Building the Kantorovich potential of three electrons on 12 sites of a kagome lattice

A finite lattice model has three electrons, at most one per site. Along two unit vectors at 60°, the sites are A (4,0), B (2,1), C (3,1), D (4,1), E (2,2), F (4,2), G (0,3), H (1,3), J (2,3), K (3,3), L (2,4), M (1,5):

       A
    B C D
     E   F
  G H J K
       L
      M

The Coulomb pair energy 60/r is rounded to w = 60, 35, 30, 23, 20, 17, 17, 14 at squared distances r² = 1, 3, 4, 7, 9, 12, 13, 19. The mean occupations are ρ = A 0.2, B 0.2, C 0.4, D 0.2, E 0.4, F 0.2, G 0.2, H 0.2, J 0.4, K 0.2, L 0.2, M 0.2. A plan is a mixture of configurations (lists of occupied sites) with these means, and V is the least mean repulsion of any plan. No quantum state with these occupations has less.

The pair energies are
   B  C  D  E  F  G  H  J  K  L  M
A 35 60 60 30 30 17 20 23 23 17 14
B    60 30 60 23 30 35 30 23 20 17
C       60 60 35 23 30 35 30 23 17
D          35 60 17 23 30 35 23 17
E             30 35 60 60 35 30 23
F                17 23 35 60 30 20
G                   60 30 20 23 23
H                      60 30 35 30
J                         60 60 35
K                            60 30
L                               60

Given any potential u on the sites, call a configuration's repulsion minus its sum of u its net energy. If c is the lowest of the 220 net energies, averaging gives V ≥ c + Σ u_i ρ_i. Start from the Hartree potential Σ_{j≠i} w_ij ρ_j, rounded: u = A 88, B 103, C 106, D 103, E 116, F 93, G 77, H 111, J 111, K 106, L 99, M 72. The lowest is CHK, with c = 90 − 106 − 111 − 106 = −233, so V ≥ −233 + 303.6 = 70.6.

If every lowest configuration has at most k electrons in a set S, but ρ(S) > k, raising u on S by δ gains δ(ρ(S) − k), until a fuller configuration ties. Each step scans many sets for an S with a large gain. It lists the configurations that are lowest, then one that ties with them soonest and its present net energy.
1. S = CEFGJM has ρ = 1.8 but gets 1 from CHK. CFH has 2 there, at 88 − 106 − 93 − 111 = −222, so δ = 11. Now u = (88, 103, 117, 103, 127, 104, 88, 111, 122, 106, 99, 83), c = −244, V ≥ 79.4.
2. S = AEJ has ρ = 1 but gets none from CFH, CHK. BFJ has 1 there, at 88 − 103 − 104 − 122 = −241, so δ = 3. Now u = (91, 103, 117, 103, 130, 104, 88, 111, 125, 106, 99, 83), c = −244, V ≥ 82.4.
3. S = ACDJM has ρ = 1.4 but gets 1 from BFJ, CFH, CHK, DEL, EFM. CGJ has 2 there, at 88 − 117 − 88 − 125 = −242, so δ = 2. Now u = (93, 103, 119, 105, 130, 104, 88, 111, 127, 106, 99, 85), c = −246, V ≥ 83.2.
4. S = A has ρ = 0.2 but gets none from BFJ, CFH, CGJ, CHK, DEL, EFM. AEL has 1 there, at 77 − 93 − 130 − 99 = −245, so δ = 1. Now u = (94, 103, 119, 105, 130, 104, 88, 111, 127, 106, 99, 85), c = −246, V ≥ 83.4.
5. S = ABCDM has ρ = 1.2 but gets 1 from AEL, BFJ, CFH, CGJ, CHK, DEL, EFM. BDJ has 2 there, at 90 − 103 − 105 − 127 = −245, so δ = 1. Now u = (95, 104, 120, 106, 130, 104, 88, 111, 127, 106, 99, 86), c = −247, V ≥ 83.6.

The lowest configurations can now be mixed into ρ, and such a plan attains the bound:
probability | configuration | repulsion | sum of u
0.2 | AEL | 30 + 17 + 30 = 77 | 324
0.2 | BFJ | 23 + 30 + 35 = 88 | 335
0.2 | CGJ | 23 + 35 + 30 = 88 | 335
0.2 | CHK | 30 + 30 + 30 = 90 | 337
0.2 | DEM | 35 + 17 + 23 = 75 | 322
Hence V = 0.2·77 + 0.2·88 + 0.2·88 + 0.2·90 + 0.2·75 = 83.6, which is 67.92 below the mean field, Σ_{i<j} w_ij ρ_i ρ_j = 151.52. Relative to that 67.92, the gap was 19% initially, 6.2% after step 1, 0.59% after step 3 and 0.29% after step 4.

A state with this density exceeds V by its mean net energy above c. The next configurations are CFJ (1 above), CJM (1 above), AEM (3 above), DGJ (3 above), AEK (4 above) and EFL (4 above). So any state with this density, quantum or classical, whose repulsion is at most 83.7 has at least 90% of its probability on the nine lowest ones.